Two-dimensional LiHe⁴⁺ at a bond length of 0.2 in a trap: a moment bootstrap for the energy, and which identities to add

An electron moves in the xz plane around two fixed nuclei on the z axis: A, of charge 3, at z = −0.1, and B, of charge 2, at z = 0.1. Its distances are a from A, b from B and r from the origin. A harmonic trap of frequency 8 is centred on the origin. E is the ground-state energy. In atomic units, without the constant Coulomb energy between A and B,
  H = −∇²/2 + V, with V = −3/a − 2/b + 32r².
A large variational calculation gives E ≈ −29.9818 (computed). The task is to prove a lower bound without a basis set.

Use the elliptic coordinates λ = 5(a + b) and μ = 5(a − b), and let p = λ² − μ², so that λ ≥ 1, −1 ≤ μ ≤ 1 and V = 8(−1 + λ² + μ²)/25 − 50λ/p + 10μ/p. The lowest state is unique and has no nodes, so it is a function of λ and μ. With Δ = ∇²,
  |∇λ|² = 100(λ² − 1)/p, |∇μ|² = 100(1 − μ²)/p, ∇λ·∇μ = 0, Δλ = 100λ/p, Δμ = −100μ/p.

Let ψ be the lowest state, ⟨X⟩ the mean of X with weight |ψ|², and g = ∇ ln ψ. For any function f, ⟨f(H − E)⟩ = 0, which after integrating by parts reads
  ⟨f|g|²/2 + f(V − E) − Δf/4⟩ = 0.
For any vector field Y, integrating by parts gives
  ⟨Y·g + div Y/2⟩ = 0,
where div(h∇v) = ∇h·∇v + hΔv. Here Y and ∇f must stay bounded near the charges, have no jumps, and grow at most like a power, so that no boundary term is left. The bootstrap keeps a few of these identities, forgets that they come from a wave function, and allows any probability distribution of the configuration and of g that satisfies them. The bound is the lowest energy of any allowed distribution. An identity that this distribution already satisfies can't improve it alone. One that it violates may not either, if other distributions tie with it. To prove a bound, add the identities with multipliers, so that f and Y become sums. Completing the square in g gives
  ⟨f(V − E) − Δf/4 + div Y/2 − |Y|²/(2f)⟩ ≤ 0, provided that f ≥ 0.
So if the function in these brackets is nowhere negative with E₀ in place of E, then (E − E₀)⟨f⟩ ≥ 0, and E ≥ E₀. “Proved” means that this was verified rigorously for all configurations by Bernstein subdivision. Proved bounds are rounded down, and the gaps and their percentages come from the bounds and E as printed. Limits are for ε → 0⁺, and a vanishing probability can still add to a mean that is large there. The distributions are rounded, so they meet even the kept identities only to within about 3% of their terms.

Each round scans a list of 28 simple identities for single additions, taking each f with its matching Y. It also looks for groups, by adding all the identities up to some degree and, if they gain, dropping the least useful in turn. It sets aside additions that gain too little, are numerically doubtful, or would bring more than 6 new identities or 17 in all. Of the rest it keeps the one with the largest estimate of ln(old gap/new gap)/(n + 1), even if another has a better bound. Here n is the number of identities added, and the gap is to the computed E. Any other additions shown are picked afterwards, and only if their bounds are worse and don't nearly tie. The tests on the distributions also come afterwards, and play no part in the choice.

Start with (1) and (2):
  (1) f = 1: ⟨|g|²⟩/2 + 8⟨−1 + λ² + μ²⟩/25 − 50⟨λ/p⟩ + 10⟨μ/p⟩ − E = 0.
  (2) Y = ∇λ: ⟨∇λ·g⟩ + 50⟨λ/p⟩ = 0.
With f = 1 and Y = 1.2∇λ, E ≥ −68 is proved, which leaves a gap of 38 to the computed E.
The allowed distribution with the lowest energy is about this one (computed), which no wave function has:
  probability 1 at λ = 1.9, μ = −1 (on the axis, 0.090 from A), with g = −1.2∇λ
  probability 3.3ε at λ = 1, μ = ε − 1 (at A), with g = −1.2∇λ

Round 1. Some of the candidate identities, tested on this distribution with E = −68:
  (3) Y = ∇μ: ⟨∇μ·g⟩ − 50⟨μ/p⟩ = 0.
    Here the left side is 0 + 102 ≈ 102.
  (4) Y = μ∇μ: ⟨μ∇μ·g⟩ + 50⟨1/p⟩ − 100⟨μ²/p⟩ = 0.
    Here the left side is 0 + 102 − 203 ≈ −101.
  (5) f = λ: ⟨λ|g|²⟩/2 − 25⟨λ/p⟩ − 50⟨λ²/p⟩ + 8⟨λ(−1 + λ² + μ²)⟩/25 + 10⟨λμ/p⟩ − E⟨λ⟩ = 0.
    Here the left side is 137 − 59 − 152 + 2 − 24 + 129 ≈ 33.
  (6) Y = λ∇λ: ⟨λ∇λ·g⟩ + 100⟨λ²/p⟩ − 50⟨1/p⟩ = 0.
    Here the left side is −228 + 303 − 102 ≈ −27.
  (7) Y = λ∇μ: ⟨λ∇μ·g⟩ − 50⟨λμ/p⟩ = 0.
    Here the left side is 0 + 119 ≈ 119.
Adding identities to those kept so far would give (computed):
  (3) and (4): E ≥ −32
  (5) and (6): no gain (meaning under about 1% of what is left to gain)
  (7): E ≥ −53
  (4): E ≥ −37
  (3): E ≥ −49
Keep (3) and (4). With f = 1 and Y = 0.76∇λ + (0.215 − 0.27μ)∇μ, E ≥ −32.6 is proved, which leaves a gap of 2.6.
The allowed distribution with the lowest energy is about this one (computed), which no wave function has:
  probability 0.84 at λ = 1.38, μ = −0.71 (0.067 from A), with g = −0.76∇λ − 0.407∇μ
  probability 0.16 at λ = 1.38, μ = 1 (on the axis, 0.038 from B), with g = −0.76∇λ + 0.055∇μ

Round 2. Some of the candidate identities, tested on this distribution with E = −32.6:
  (8) Y = μ²∇μ: ⟨μ²∇μ·g⟩ + 100⟨μ/p⟩ − 150⟨μ³/p⟩ = 0.
    Here the left side is −6.1 − 24.9 + 5.7 ≈ −25.3.
  (6) as above.
    Here the left side is −74 + 148 − 39 ≈ 35.
  (9) f = μ: ⟨μ|g|²⟩/2 + 25⟨μ/p⟩ − 50⟨λμ/p⟩ + 10⟨μ²/p⟩ + 8⟨μ(−1 + λ² + μ²)⟩/25 − E⟨μ⟩ = 0.
    Here the left side is −8.3 − 6.2 + 17.2 + 4.8 − 0.2 − 14.2 ≈ −6.9.
  (10) Y = μ∇λ: ⟨μ∇λ·g⟩ + 50⟨λμ/p⟩ = 0.
    Here the left side is 17.1 − 17.2 ≈ −0.1.
  (7) as above.
    Here the left side is −16.7 + 17.2 ≈ 0.5.
Adding identities to those kept so far would give (computed):
  (8): E ≥ −31.50
  (6): E ≥ −31.29
  (9) and (10): E ≥ −31.72
  (7): no gain
Keep (6). With f = 1 and Y = (0.722 + 0.035λ)∇λ + (0.215 − 0.26μ)∇μ, E ≥ −31.33 is proved, which leaves a gap of 1.3.
The allowed distribution with the lowest energy is about this one (computed), which no wave function has:
  probability 0.67 at λ = 1.26, μ = −0.7 (0.056 from A), with g = −0.766∇λ − 0.397∇μ
  probability 0.22 at λ = 3.6, μ = −0.7 (0.29 from A), with g = −0.848∇λ − 0.397∇μ
  probability 0.11 at λ = 1.26, μ = 1 (on the axis, 0.026 from B), with g = −0.766∇λ + 0.045∇μ

Round 3. Some of the candidate identities, tested on this distribution with E = −31.33:
  (5) as above.
    Here the left side is 48.0 − 26.7 − 74.7 + 3.5 − 3.5 + 55.6 ≈ 2.2.
  (9) as above.
    Here the left side is −11.2 − 6.3 + 17.3 + 4.9 − 0.7 − 16.1 ≈ −12.1.
  (10) as above.
    Here the left side is 23.3 − 17.3 ≈ 6.0.
  (8) as above.
    Here the left side is −6.2 − 25.2 + 4.2 ≈ −27.2.
Adding identities to those kept so far would give (computed):
  (5): no gain
  (9) and (10): E ≥ −30.67
  (8): E ≥ −30.27
Keep (8). With f = 1 and Y = (0.705 + 0.036λ)∇λ + (0.2357 − 0.275μ − 0.046μ²)∇μ, E ≥ −30.28 is proved, which leaves a gap of 0.30.
The allowed distribution with the lowest energy is about this one (computed), which no wave function has:
  probability 0.45 at λ = 1.27, μ = −0.8 (0.047 from A), with g = −0.751∇λ − 0.426∇μ
  probability 0.35 at λ = 1.27, μ = 0.69 (0.058 from B), with g = −0.751∇λ − 0.024∇μ
  probability 0.2 at λ = 3.8, μ = 0.7 (0.31 from B), with g = −0.842∇λ − 0.021∇μ

Round 4. Some of the candidate identities, tested on this distribution with E = −30.28:
  (11) f = λμ: ⟨λμ|g|²⟩/2 − 50⟨λ²μ/p⟩ + 10⟨λμ²/p⟩ + 8⟨λμ(−1 + λ² + μ²)⟩/25 − E⟨λμ⟩ = 0.
    Here the left side is 13.2 + 5.5 + 5.9 + 2.3 + 11.6 ≈ 38.5.
  (12) Y = λμ∇λ: ⟨λμ∇λ·g⟩ + 100⟨λ²μ/p⟩ − 50⟨μ/p⟩ = 0.
    Here the left side is −33.9 − 10.9 + 7.4 ≈ −37.4.
  (13) Y = λμ∇μ: ⟨λμ∇μ·g⟩ + 50⟨λ/p⟩ − 100⟨λμ²/p⟩ = 0.
    Here the left side is 6.8 + 51.6 − 58.9 ≈ −0.5.
  (14) f = μ²: ⟨μ²|g|²⟩/2 − 50⟨(1 − μ²)/p⟩ + 50⟨μ²/p⟩ − 50⟨λμ²/p⟩ + 10⟨μ³/p⟩ + 8⟨μ²(−1 + λ² + μ²)⟩/25 − E⟨μ²⟩ = 0.
    Here the left side is 12.0 − 16.8 + 22.5 − 29.4 − 1.3 + 0.6 + 16.7 ≈ 4.3.
  (15) Y = μ²∇λ: ⟨μ²∇λ·g⟩ + 50⟨λμ²/p⟩ = 0.
    Here the left side is −28.3 + 29.4 ≈ 1.1.
  (5) as above.
    Here the left side is 44.8 − 25.8 − 72.5 + 3.8 − 1.6 + 53.8 ≈ 2.5.
Adding identities to those kept so far would give (computed):
  (11) and (12): no gain
  (13): no gain
  (14) and (15): E ≥ −30.134
  (5): E ≥ −30.269
Keep (14) and (15). Leaving one of them out would give, for example (computed):
  (14) alone: E ≥ −30.267
  (15) alone: no gain
With f = 1 + 0.041μ² and Y = (0.6995 + 0.0372λ + 0.033μ²)∇λ + (0.2397 − 0.2366μ − 0.033μ²)∇μ, E ≥ −30.136 is proved, which leaves a gap of 0.15.
The allowed distribution with the lowest energy is about this one (computed), which no wave function has:
  probability 0.405 at λ = 1.21, μ = −0.45 (0.076 from A), with g = −0.745∇λ − 0.337∇μ
  probability 0.23 at λ = 1.28, μ = 0.79 (0.049 from B), with g = −0.749∇λ − 0.031∇μ
  probability 0.18 at λ = 1.36, μ = −1 (on the axis, 0.036 from A), with g = −0.752∇λ − 0.426∇μ
  probability 0.13 at λ = 3.98, μ = −0.33 (0.37 from A), with g = −0.847∇λ − 0.313∇μ
  probability 0.055 at λ = 3.6, μ = −1 (on the axis, 0.26 from A), with g = −0.832∇λ − 0.426∇μ

Round 5. Some of the candidate identities, tested on this distribution with E = −30.136:
  (16) f = λ²: ⟨λ²|g|²⟩/2 − 50⟨(λ² − 1)/p⟩ − 50⟨λ²/p⟩ − 50⟨λ³/p⟩ + 8⟨λ²(−1 + λ² + μ²)⟩/25 + 10⟨λ²μ/p⟩ − E⟨λ²⟩ = 0.
    Here the left side is 119 − 33 − 71 − 116 + 13 − 4 + 123 ≈ 31.
  (17) Y = λ²∇λ: ⟨λ²∇λ·g⟩ + 150⟨λ³/p⟩ − 100⟨λ/p⟩ = 0.
    Here the left side is −283 + 347 − 102 ≈ −38.
  (18) Y = λ³∇λ: ⟨λ³∇λ·g⟩ + 200⟨λ⁴/p⟩ − 150⟨λ²/p⟩ = 0.
    Here the left side is −945 + 974 − 214 ≈ −185.
  (19) Y = λ²∇μ: ⟨λ²∇μ·g⟩ − 50⟨λ²μ/p⟩ = 0.
    Here the left side is −16.7 + 20.6 ≈ 3.9.
  (10) as above.
    Here the left side is 18.0 − 13.1 ≈ 4.9.
  (5) as above.
    Here the left side is 43.4 − 25.4 − 71.2 + 3.7 − 2.6 + 52.6 ≈ 0.5.
  (20) f = λ³: ⟨λ³|g|²⟩/2 − 150⟨λ(λ² − 1)/p⟩ − 75⟨λ³/p⟩ − 50⟨λ⁴/p⟩ + 8⟨λ³(−1 + λ² + μ²)⟩/25 + 10⟨λ³μ/p⟩ − E⟨λ³⟩ = 0.
    Here the left side is 400 − 194 − 173 − 243 + 50 − 8 + 374 ≈ 206.
  (7) as above.
    Here the left side is −11.7 + 13.1 ≈ 1.4.
Adding identities to those kept so far would give (computed):
  (19): no gain
  (10): no gain
  (5): E ≥ −30.129
  (16), (17), (18) and (20): E ≥ −30.057
  (7): no gain
Keep (16), (17), (18) and (20). Leaving one of them out would give, for example (computed):
  (16), (17) and (18) alone: E ≥ −30.099
With f = 1 − 0.0094λ² + 0.0395μ² + 0.0033λ³ and Y = (0.68555 + 0.0497λ − 0.0125λ² + 0.03μ² + 0.004λ³)∇λ + (0.23753 − 0.2352μ − 0.033μ²)∇μ, E ≥ −30.06 is proved, which leaves a gap of 0.078.
One more round was tried, but did not end in a better proved bound.

With 12 identities, the gap is 0.21% of the first one.